Quantum Max Cut on a graph with 7 vertices and 11 edges

On 7 qubits, hᵢⱼ = (1 − SWAPᵢⱼ)/2 projects on a singlet. Bound the top eigenvalue λ of Σ hᵢⱼ over the 11 edges 1–2, 1–5, 2–3, 2–5, 3–4, 3–6, 4–5, 4–6, 4–7, 5–6, 6–7.

Bounds are rounded outwards (lower ones down, upper ones up). Percentages come from the printed bounds, and the share of λ that the matching achieves is rounded down.

Any state's score bounds λ from below. A maximum cut, {1,3,5,7} | {2,4,6}, misses 1–5, 4–6, and scores 9/2 as a product state. Singlets on the matching 1–5, 3–6, 4–7 leave 1/4 on the other edges, and score 3 + 8/4 = 5.

From above, a star of d edges has Σh ≤ (d+1)/2, so the positive parts of 2⟨h⟩ − 1 form a fractional matching. Its dual, yᵢ + yⱼ ≥ 1 with y = 1/2 on every vertex, gives λ ≤ (11 + 3.5)/2 = 7.25.

Squares of Hermitian operators are nonnegative, and expand by h² = h and {hᵢⱼ, hᵢₖ} = (hᵢⱼ + hᵢₖ − hⱼₖ)/2. Images are under (4 6).
  (8 − 6h₂₃ − 3(h₃₄ + h₃₆))² = 64 − 42h₂₃ − 25.5(h₃₄ + h₃₆) − 9(h₂₄ + h₂₆) − 4.5h₄₆, weight 7
  (5 − h₃₄ − 3(h₄₅ + h₄₆ + h₄₇))² = 25 − 4.5(h₃₄ + h₅₆ + h₅₇ + h₆₇) − 10.5(h₄₅ + h₄₆ + h₄₇) − 1.5(h₃₅ + h₃₆ + h₃₇), weight 20, 2 images
  (3 − 2(h₁₂ + h₁₅ + h₂₅))² = 9 − 6(h₁₂ + h₁₅ + h₂₅), weight 50
The weighted sum is ≥ 0, with constant 7×64 + 2×20×25 + 50×9 = 1898. Dropping non-edges, each coefficient of −h should reach 300:
  1–2: 50×6 = 300
  1–5: 50×6 = 300
  2–3: 7×42 = 294, short by 6
  2–5: 50×6 = 300
  3–4, 3–6: 7×25.5 + 20×4.5 + 20×1.5 = 298.5, short by 1.5 each
  4–5, 5–6: 20×10.5 + 20×4.5 = 300
  4–6: 7×4.5 + 2×20×10.5 = 451.5
  4–7, 6–7: 20×10.5 + 20×4.5 = 300
Since h ≤ 1, λ ≤ (1898 + 9)/300 < 6.3567.

Diagonalization certifies 6.00197 ≤ λ ≤ 6.00198. Measured from the lower end, the stars are 21% off and these squares 5.9%. At level k of a hierarchy, a semidefinite program finds the best sum of squares of degree-k polynomials in Paulis or swaps:
  Pauli level 1 (16 moments): λ ≤ 8.2474, 37% off
  swap level 1 (81 moments): λ ≤ 6.0697, 1.1% off
  Pauli level 2 (81 moments): λ ≤ 6.0233, 0.36% off
  swap level 2 (141 moments, 0.6 s): λ ≤ 6.00198, <0.001% off

Uncertified ⟨h⟩ at swap level 1 (in brackets, the top eigenstate), for one edge of each symmetry class: 0.48 (0.47) on 1–2, 0.36 (0.25) on 1–5, 0.74 (0.72) on 2–3, 0.56 (0.63) on 2–5, 0.59 (0.59) on 3–4, 0.64 (0.66) on 4–5, 0.001 (0.00) on 4–6, 0.73 (0.72) on 4–7. The relaxation puts 7.617 on the 21 pairs within {1…7}, where a total spin ≥ 1/2 allows (7 − 1)(7 + 3)/8 = 7.5. That constraint alone gives 6.0361, closing 50% of the gap.

Total spin 7/2 scores 0. For each lower total spin S, the top eigenvalue, and its bound from swap level 1 with ⟨hS²⟩ = S(S+1)⟨h⟩ imposed:
  S = 5/2, irrep [6,1], dimension 7 − 1 = 6: x/2 ≈ 2.977, where x⁴ − 13x³ + 57x² − 99x + 56 = 0; bound 2.977
  S = 3/2, irrep [5,2], dimension 21 − 7 = 14: 4.943; bound 4.970
  S = 1/2, irrep [4,3], dimension 35 − 21 = 14: 6.002; bound 6.026
Only S = 1/2 has a bound reaching λ.

By the printed squares alone, the matching achieves 5/6.3567 ≥ 78.6% of λ.